NO¹⁴⁺ at a bond length of 1, 4fσ state: a lower bound for an excited state, by cutting at its nodes

An electron moves around two fixed nuclei on the z axis: A, of charge 8, at z = −0.5, and B, of charge 7, at z = 0.5. Its distances are a from A and b from B. In atomic units, without the constant Coulomb energy between A and B,
  H = −∇²/2 + V, with V = −8/a − 7/b.
Use the prolate spheroidal coordinates λ = a + b and μ = a − b, and let p = λ² − μ², so that λ ≥ 1, −1 ≤ μ ≤ 1 and V = 2μ/p − 30λ/p. The eigenfunctions with angular momentum 0 about the axis can be taken to be a function of λ times a function of μ. E is the energy of the one with no nodes in λ and three nodes in μ, named here by its united-atom limit. Numerically, E ≈ −9.11179 (computed). The task is to prove E ≥ −9.12 without a basis set.

On functions of λ and μ, 0.5p(H + 9.12) acts as the sum of
  L = −(λ² − 1)∂²/∂λ² − 2λ∂/∂λ + 4.56λ² − 15λ and
  M = −(1 − μ²)∂²/∂μ² + 2μ∂/∂μ + μ − 4.56μ².
Let F be L's eigenvalue with no nodes, and G be M's with three nodes. If −9.12 is replaced by a higher energy, F + G falls, because p > 0, and it vanishes at E. So the claim is that F + G ≥ 0. Numerically F ≈ −9.73357 and G ≈ 9.74161, so the two lower bounds can afford to lose 0.00804 between them.

To bound an eigenvalue with n nodes, cut the range at any n points. Vanishing there is n conditions, so by the min–max principle the eigenvalue is at least the lowest of the pieces' own lowest eigenvalues, for functions that vanish at the cuts. Nothing is lost if the cuts are at the true nodes. By Barta's inequality, a piece's lowest eigenvalue is at least the infimum of w = Lφ/φ, or Mφ/φ, for any smooth φ that is positive inside it. Take φ to be exp(−S) times a factor that vanishes at the cuts, with separate coefficients in S on each piece. Each round works on one variable, and first tries moving its cuts, if any are free to move. If there are none, or that wins back too little of the loss, it adds a term instead. The terms to try are drawn at random from a short list, with some constants sized from the computed mean of λ. They are judged by the total over the pieces, since moving the cuts can share out a gain. Optimized values are only computed. The losses come from the printed numbers, as does the final percentage, which is rounded up.

λ needs no cut.
On λ ≥ 1, with φ = exp(−αλ),
  w = −α²(λ² − 1) + (2α − 15)λ + 4.56λ².
The best choice is α ≈ 0.860, for which inf w ≈ −10.80.

First cut μ at the nodes of the united atom's spherical harmonic, μ = −0.77, 0 and 0.77.
On −1 ≤ μ ≤ −0.77, with φ = (−0.77 − μ) exp(−αμ),
  w = −α²(1 − μ²) + (1 − 2α)μ − 4.56μ² − 2α(1 − μ²)/(−0.77 − μ) − 2μ/(−0.77 − μ).
The best choice is α ≈ 1.77, for which inf w ≈ 6.6.
On −0.77 ≤ μ ≤ 0, with φ = −μ(0.77 + μ) exp(−αμ),
  w = −α²(1 − μ²) + (1 − 2α)μ − 4.56μ² + (−2 + 1.54μ + 6μ²)/(μ(0.77 + μ)) − 2α(1 − μ²)(−0.77 − 2μ)/(μ(0.77 + μ)).
The best choice is α ≈ 0.950, for which inf w ≈ 10.4.
On 0 ≤ μ ≤ 0.77, with φ = μ(0.77 − μ) exp(−αμ),
  w = −α²(1 − μ²) + (1 − 2α)μ − 4.56μ² − (−2 − 1.54μ + 6μ²)/(μ(0.77 − μ)) + 2α(1 − μ²)(0.77 − 2μ)/(μ(0.77 − μ)).
The best choice is α ≈ −0.877, for which inf w ≈ 11.2.
On 0.77 ≤ μ ≤ 1, with φ = (μ − 0.77) exp(−αμ),
  w = −α²(1 − μ²) + (1 − 2α)μ − 4.56μ² + 2α(1 − μ²)/(μ − 0.77) + 2μ/(μ − 0.77).
The best choice is α ≈ −1.72, for which inf w ≈ 8.5.

Round 1. The bounds lose 1.1 on F and 3.1 on G, so work on G. The lowest piece is −1 ≤ μ ≤ −0.77. A piece's level rises as it shrinks, so adjust the cuts numerically, towards equal bounds. Rounded, the new cuts are at μ = −0.8158, −0.0448 and 0.7893, and inf w on the pieces is 9.604, 9.604, 9.603 and 9.604.

Round 2. The bounds lose 1.1 on F and 0.14 on G, so work on F. The best S is about 0.9λ, for which w is −8.6, −10.0, −10.7, −0.7 and 66.5 at λ = 1, 1.3, 1.9, 3.4 and 6.3. Try another term in S:
  term | inf w
  1/(1 + λ) | −9.764
  ln(λ) | −9.806
  ln(1 + λ) | −9.966
  1/(3 + λ) | −9.938
  λ³ | not tried, as it would send w to −∞ for large λ
Keep 1/(1 + λ), so that S = αλ + β/(1 + λ).

Round 3. The bounds lose 0.030 on F and 0.14 on G, so work on G. An attempt to move the cuts gains little. The piece whose bound is furthest below its own computed level is −0.0448 ≤ μ ≤ 0.7893, where the best S is about −0.895μ, for which w is 18.07, 9.86, 9.62, 9.78 and 9.85 at μ = 0, 0.18, 0.37, 0.56 and 0.72. Try another term in S:
  term | inf w on each piece
  μ³ | 9.699, 9.607, 9.612, 9.686
  1/(2 + μ) | 9.694, 9.608, 9.604, 9.694
  μ⁴ | 9.696, 9.612, 9.622, 9.683
  ln(1 + μ²) | 9.657, 9.621, 9.615, 9.651
  ln(2 − μ) | 9.705, 9.605, 9.609, 9.684
Keep μ⁴, which has the highest total, so that S = αμ + βμ⁴.

Round 4. The bounds lose 0.030 on F and 0.13 on G, so work on G. The lowest piece is −0.8158 ≤ μ ≤ −0.0448. A piece's level rises as it shrinks, so adjust the cuts numerically, towards equal bounds. Rounded, the new cuts are at μ = −0.8152, −0.0448 and 0.7887, and inf w on the pieces is 9.646, 9.642, 9.645 and 9.645.

Round 5. The bounds lose 0.030 on F and 0.100 on G, so work on G. An attempt to move the cuts gains little. The piece whose bound is furthest below its own computed level is −0.0448 ≤ μ ≤ 0.7887, where the best S is about −0.8694μ − 0.009μ⁴, for which w is 19.239, 10.041, 9.645, 9.710 and 9.745 at μ = 0, 0.18, 0.37, 0.56 and 0.72. Try another term in S:
  term | inf w on each piece
  1/(2 − μ) | 9.663, 9.749, 9.760, 9.658
  μ⁶ | 9.661, 9.692, 9.691, 9.660
  μ² | 9.662, 9.740, 9.759, 9.661
Keep 1/(2 − μ), which has the highest total, so that S = αμ + βμ⁴ + γ/(2 − μ).

Round 6. The bounds lose 0.030 on F and 0.084 on G, so work on G. The lowest piece is 0.7887 ≤ μ ≤ 1. A piece's level rises as it shrinks, so adjust the cuts numerically, towards equal bounds. Rounded, the new cuts are at μ = −0.8159, −0.045 and 0.7897, and inf w on the pieces is 9.7206, 9.7191, 9.7169 and 9.7214.

Round 7. The bounds lose 0.030 on F and 0.025 on G, so work on F. The best S is about 1.6907λ + 5.41/(1 + λ), for which w is −9.764, −9.751, −9.764, −8.380 and 9.875 at λ = 1, 1.3, 1.9, 3.4 and 6.3. Try another term in S:
  term | inf w
  λ² | not tried, as it would send w to −∞ for large λ
  λ³ | not tried, as it would send w to −∞ for large λ
  ln(λ) | −9.7571
  ln(1 + λ) | −9.7423
Keep ln(1 + λ), so that S = αλ + β/(1 + λ) + γ ln(1 + λ).

Round 8. The bounds lose 0.0087 on F and 0.025 on G, so work on G. An attempt to move the cuts gains little. The piece whose bound is furthest below its own computed level is −0.045 ≤ μ ≤ 0.7897, where the best S is about −1.26748μ − 0.197μ⁴ + 1.07/(2 − μ), for which w is 13.637, 9.738, 9.744, 9.719 and 9.866 at μ = 0, 0.18, 0.37, 0.56 and 0.72. Try another term in S:
  term | inf w on each piece
  μ³ | 9.7210, 9.7387, 9.7420, 9.7252
  ln(1 + μ²) | 9.7210, 9.7226, 9.7568, 9.7253
  ln(2 + μ) | 9.7210, 9.7404, 9.7497, 9.7253
  μ⁶ | 9.7210, 9.7308, 9.7311, 9.7251
Keep ln(2 + μ), which has the highest total, so that S = αμ + βμ⁴ + γ/(2 − μ) + δ ln(2 + μ).

Round 9. The bounds lose 0.0087 on F and 0.021 on G, so work on G. The lowest piece is −1 ≤ μ ≤ −0.8159. A piece's level rises as it shrinks, so adjust the cuts numerically, towards equal bounds. Rounded, the new cuts are at μ = −0.81609, −0.04526 and 0.78988, and inf w on the pieces is 9.7368, 9.7372, 9.7371 and 9.7367.

Round 10. The bounds lose 0.0087 on F and 0.0049 on G, so work on F. The best S is about 1.95416λ + 3.86/(1 + λ) − 1.25 ln(1 + λ), for which w is −9.7117, −9.7421, −9.7361, −9.4874 and −3.4848 at λ = 1, 1.3, 1.9, 3.4 and 6.3. Try another term in S:
  term | inf w
  1/λ | −9.73426
  λ² | not tried, as it would send w to −∞ for large λ
  1/(3 + λ) | −9.74081
Keep 1/λ, so that S = αλ + β/(1 + λ) + γ ln(1 + λ) + δ/λ.

The bounds are now about −9.73426 and 9.73674, whose sum is safely positive. So it is enough to prove F ≥ −9.7355 and G ≥ 9.7355. On each piece, try subsets of the terms, and keep the fewest that leave room for rounding. Round their coefficients one at a time, optimizing the rest again. With these rounded coefficients, each piece's inequality is one for a polynomial on an interval, and is proved by Bernstein subdivision:
  λ ≥ 1: φ = exp(−S) with S = 2.097λ + 1.897/(1 + λ) − 2.2 ln(1 + λ) + 0.17/λ gives w ≥ −9.7355
  −1 ≤ μ ≤ −0.81609: φ = (−0.81609 − μ) exp(−S) with S = −0.1027μ⁴ + 21.6/(2 − μ) − 0.6 ln(2 + μ) gives w ≥ 9.7355
  −0.81609 ≤ μ ≤ −0.04526: φ = (0.81609 + μ)(−0.04526 − μ) exp(−S) with S = −1.7418μ + 0.158μ⁴ + 6.9/(2 − μ) + 2.8 ln(2 + μ) gives w ≥ 9.7355
  −0.04526 ≤ μ ≤ 0.78988: φ = (0.78988 − μ)(0.04526 + μ) exp(−S) with S = 3.9237μ + 0.4μ⁴ − 4.1/(2 − μ) − 8 ln(2 + μ) gives w ≥ 9.7355
  0.78988 ≤ μ ≤ 1: φ = (μ − 0.78988) exp(−S) with S = 2.684μ − 0.06μ⁴ − 13 ln(2 + μ) gives w ≥ 9.7355
Hence F + G ≥ 0, and E ≥ −9.12, which is within 0.091% of the computed E.